Free energy of the spin-½ Ising ferromagnet in a tilted field on the NbO net with two types of bond at T = 2

The infinite NbO net has sites A, B and C in each cell (x,y,z). With a bare letter meaning cell 0, the bonds of type 1 are the translates of A–B, A–B(−1,−1,0), A–C and A–C(−1,0,−1); those of type 2 are the translates of B–C(0,1,0) and B–C(0,0,−1). Each site has Pauli matrices X, Y, Z, and H is the sum of −ZᵢZⱼ over bonds of type 1, −(1/4) ZᵢZⱼ over bonds of type 2 and −2 Xᵢ − Zᵢ over sites. Bound f = −T ln tr e^(−H/T) per site.

Bounds are rounded outwards (lower ones down, upper ones up). Gaps and their scale Δ come from the printed numbers, and Δ is rounded up.

Cover the lattice with copies of a tile of N sites. The product of their Gibbs states gives Nf ≤ −T ln tr e^(−H_tile/T) + ⟨cut bonds⟩ (Gibbs–Bogoliubov).

The tile 1 = A, 2 = B, 3 = C has these levels.
the characteristic polynomial has the factor E⁶ − 63E⁴ + 32E³ + 651E² − 160E − 781, and the levels are −7.444, −3.134, −√5, −1.057, 1.295, √5, 3.669, 6.672
With them unrounded, the trace is e^(3.722) + e^(1.57) + e^(1.12) + e^(0.53) + e^(−0.65) + … ≈ 51.946, and the cut bonds add −0.6960, so f ≤ −2.8654.

These are the bounds from the tiles found to keep the most squared coupling, with times that leave out that search.
N | bonds kept | f ≤ | time
3 | 2 of 6 | −2.8654 | 0.01 s
6 | 5 of 12 | −2.9207 | 0.01 s
9 | 8 of 18 | −2.9372 | 0.2 s

Now order the sites by z, then y, then x, then letter. Give each a shield, a few earlier sites, and let h be its bonds to earlier sites plus its field. By strong subadditivity, f is at least the mean over sites of ⟨h⟩ − T[S(site and shield) − S(shield)]. Each term alone is at least −T ln λmax(R), where R is e^(−h/T) traced over the site.
A has the earlier neighbours B(−1,−1,0), C(−1,0,−1), and R has eigenvalues 3.386 (×3), 6.231. Its shield then grows by B(0,−1,0), C(0,0,−1).
B has the earlier neighbours A, C(0,0,−1), and R has eigenvalues 3.105 (×2), 4.041, 4.727. Its shield then grows by C(0,1,−1), C(1,1,−1).
C has the earlier neighbours A, B(0,−1,0), and R has eigenvalues 3.105 (×2), 4.041, 4.727. Its shield then grows by C(−1,0,0), C(0,−1,0).
So −(2/3) ln(6.231 × 4.727 × 4.727) gives f ≥ −3.30. The Markov entropy decomposition instead minimizes that mean over density matrices that agree wherever their images under H's symmetries overlap, with shields grown to k sites. Its gap to the best tiling's f ≤ −2.9372 is given relative to Δ = 1.67, the most that the best lower bound lets f lie below −T ln 2.
k | unknown averages | f ≥ | gap/Δ | time
2 | 46 | −3.0593 | 7.3% | 0.1 s
3 | 295 | −3.0516 | 6.9% | 0.6 s
4 | 1177 | −3.0513 | 6.8% | 8 s

These are some uncertified averages in the density matrices that attain those bounds, with a dash where none of them holds the sites.
average | k = 2 | k = 3 | k = 4
⟨ZZ⟩ on A, B | 0.693 | 0.700 | 0.700
⟨ZZ⟩ on B, C(0,1,0) | 0.630 | 0.622 | 0.620
⟨X⟩ on A | 0.439 | 0.438 | 0.438
⟨Z⟩ on A | 0.829 | 0.850 | 0.851
⟨X⟩ on B | 0.519 | 0.519 | 0.519
⟨Z⟩ on B | 0.763 | 0.780 | 0.782
⟨ZZ⟩ on A, B(0,−1,0) | 0.752 | 0.679 | 0.667
⟨ZZ⟩ on B(−1,−1,0), C(−1,0,−1) | 0.744 | 0.632 | 0.633
⟨ZZ⟩ on B(−1,−1,0), B(0,−1,0) | – | 0.617 | 0.613

For comparison, the high-temperature series −T ln 2 − (51/16)T⁻¹ − (3/2)T⁻² + (1003/1536)T⁻³ is no bound. It is set beside the bounds on f here.
T | k = 2 ≥ | tiles ≤ | series
8 | −6.012 | −5.935 | −5.966
4 | −3.703 | −3.584 | −3.653
2 | −3.060 | −2.937 | −3.273
1 | −3.008 | −2.913 | −4.728
1/2 | −3.009 | −2.917 | −7.498